24 free fermions in a polyomino of 16 squares

· · · · A · ·
B C D E F G H
I J K L M · ·
· · N O P · ·

A to P are unit squares. Spinless fermions fill the lowest 24 levels λₙ of the continuum −∇² in their union, which has hard walls. Bound each level and the total energy. Which level is sin πx sin πy?

Bounds are rounded outwards (lower ones down, upper ones up). Gaps and percentages come from the printed bounds.

With area 16, the Li–Yau bound on the sum is 2π×24²/16 ≥ 226.1. Cutting the region into rectangles, and freeing each side that isn't entirely wall, lowers every level. A rectangle's levels are π² times the sum of (half-waves/length)² along x and y:

piece | size | hard on | levels/π²
A | 1×1 | left, right, top | 1 + (1/2)² = 5/4; too high: 1 + (3/2)² = 13/4
BCIJ | 2×2 | left, bottom, top | (1/4)² + (1/2)² = 5/16; (3/4)² + (1/2)² = 13/16; (1/4)² + 1 = 17/16; (3/4)² + 1 = 25/16; (5/4)² + (1/2)² = 29/16; too high: (1/4)² + (3/2)² = 37/16
DEKLNO | 2×3 | bottom, top | 0 + (1/3)² = 1/9; (1/2)² + (1/3)² = 13/36; 0 + (2/3)² = 4/9; (1/2)² + (2/3)² = 25/36; 0 + 1 = 1; 1 + (1/3)² = 10/9; (1/2)² + 1 = 5/4; 1 + (2/3)² = 13/9; 0 + (4/3)² = 16/9; 1 + 1 = 2; too high: (1/2)² + (4/3)² = 73/36
F | 1×1 | no side | 0 + 0 = 0; 0 + 1 = 1; 1 + 0 = 1; 1 + 1 = 2; too high: 0 + 2² = 4
GH | 2×1 | right, bottom, top | (1/4)² + 1 = 17/16; (3/4)² + 1 = 25/16; too high: (5/4)² + 1 = 41/16
MP | 1×2 | right, bottom | (1/2)² + (1/4)² = 5/16; (1/2)² + (3/4)² = 13/16; (1/2)² + (5/4)² = 29/16; too high: (3/2)² + (1/4)² = 37/16

Hard partitions raise every level:

piece | size | levels/π²
A | 1×1 | 1 + 1 = 2; too high: 1 + 2² = 5
BCIJ | 2×2 | (1/2)² + (1/2)² = 1/2; (1/2)² + 1 = 5/4; 1 + (1/2)² = 5/4; 1 + 1 = 2; (1/2)² + (3/2)² = 5/2; (3/2)² + (1/2)² = 5/2; too high: 1 + (3/2)² = 13/4
DEFKLMNOP | 3×3 | (1/3)² + (1/3)² = 2/9; (1/3)² + (2/3)² = 5/9; (2/3)² + (1/3)² = 5/9; (2/3)² + (2/3)² = 8/9; (1/3)² + 1 = 10/9; 1 + (1/3)² = 10/9; (2/3)² + 1 = 13/9; 1 + (2/3)² = 13/9; (1/3)² + (4/3)² = 17/9; (4/3)² + (1/3)² = 17/9; 1 + 1 = 2; (2/3)² + (4/3)² = 20/9; (4/3)² + (2/3)² = 20/9; 1 + (4/3)² = 25/9; (4/3)² + 1 = 25/9; too high: (1/3)² + (5/3)² = 26/9
GH | 2×1 | (1/2)² + 1 = 5/4; 1 + 1 = 2; too high: (3/2)² + 1 = 13/4

Crouzeix–Raviart levels μₙ on triangles of diameter at most h give 1/λₙ ≤ 1/μₙ + (0.1893h)² (Liu). This proves λ₂₆ ≥ 26.3, which lets the Lehmann–Goerisch method turn 25 piecewise polynomial Ritz functions into lower bounds. Level by level, there are four lower bounds and two upper ones:

n | ≥ cut | ≥ enclosing 7×4 box | ≥ Liu | ≥ Lehmann | ≤ Ritz | ≤ partitioned
1 | 0 | 0.81 | 1.86 | 1.8728 | 1.8729 | 2.20
2 | 1.09 | 1.42 | 3.40 | 3.4203 | 3.4204 | 4.94
3 | 3.08 | 2.42 | 4.87 | 4.9224 | 4.9225 | 5.49
4 | 3.08 | 2.66 | 5.26 | 5.2904 | 5.2905 | 5.49
5 | 3.56 | 3.27 | 7.36 | 7.4516 | 7.4517 | 8.78
6 | 4.38 | 3.83 | 7.75 | 7.8313 | 7.8314 | 10.97
7 | 6.85 | 4.28 | 9.77 | 9.8822 | 9.8823 | 10.97
8 | 8.01 | 5.65 | 10.68 | 10.7903 | 10.7904 | 12.34
9 | 8.01 | 5.69 | 11.23 | 11.3624 | 11.3625 | 12.34
10 | 9.86 | 5.75 | 11.55 | 11.6692 | 11.6693 | 12.34
11 | 9.86 | 6.35 | 12.24 | 12.4007 | 12.4009 | 14.26
12 | 9.86 | 7.36 | 13.09 | 13.2788 | 13.2789 | 14.26
13 | 10.48 | 7.50 | 14.70 | 14.9115 | 14.9117 | 18.65
14 | 10.48 | 7.86 | 15.08 | 15.3457 | 15.3459 | 18.65
15 | 10.96 | 8.77 | 16.19 | 16.4674 | 16.4676 | 19.74
16 | 12.33 | 9.71 | 16.93 | 17.2077 | 17.2080 | 19.74
17 | 12.33 | 10.07 | 18.28 | 18.5527 | 18.5536 | 19.74
18 | 14.25 | 10.48 | 19.35 | 19.7391 | 19.7393 | 19.74
19 | 15.42 | 10.58 | 19.64 | 19.9885 | 19.9898 | 21.94
20 | 15.42 | 10.67 | 20.61 | 21.0110 | 21.0123 | 21.94
21 | 17.54 | 11.68 | 20.86 | 21.3057 | 21.3072 | 24.68
22 | 17.88 | 12.33 | 23.12 | 23.5664 | 23.5747 | 24.68
23 | 17.88 | 12.80 | 23.75 | 24.2951 | 24.3022 | 27.42
24 | 19.73 | 13.09 | 24.32 | 24.8981 | 24.9080 | 27.42

Below, bracketing sums the cut and partitioned columns, and the finer Liu row and the last row sum theirs. The other rows are separate runs. Rows with a polynomial degree use Lehmann–Goerisch and Ritz, on meshes that are plain or graded towards the re-entrant corners. Liu's totals are compared with the last upper bound.

method | size | total ≥ | total ≤ | gap/upper | time
bracketing | 6 and 4 pieces | 242 | 379 | 36% | –
Liu, h = 0.50 | 362 edges | 268.3 | – | 21% | 70 ms
Liu, h = 0.13 | 6056 edges | 331.8 | – | 1.7% | 1.0 s
degree 2 | 107 functions | no bound, as Ritz value 25 is 30.54 | 371.4 | – | 10 ms
degree 3 | 256 functions | 313 | 340 | 7.9% | 40 ms
degree 3, graded | 664 functions | 322 | 340 | 5.3% | 80 ms
degree 5, graded | 3066 functions | 337.461 | 337.494 | 0.0098% | 0.4 s

The function sin πx sin πy vanishes on every grid line, so 2π² = 19.739… is an exact level. Only the enclosure of λ₁₈ contains it, so it is that level, and simple. It has 16 nodal domains, where Courant's theorem allows 18.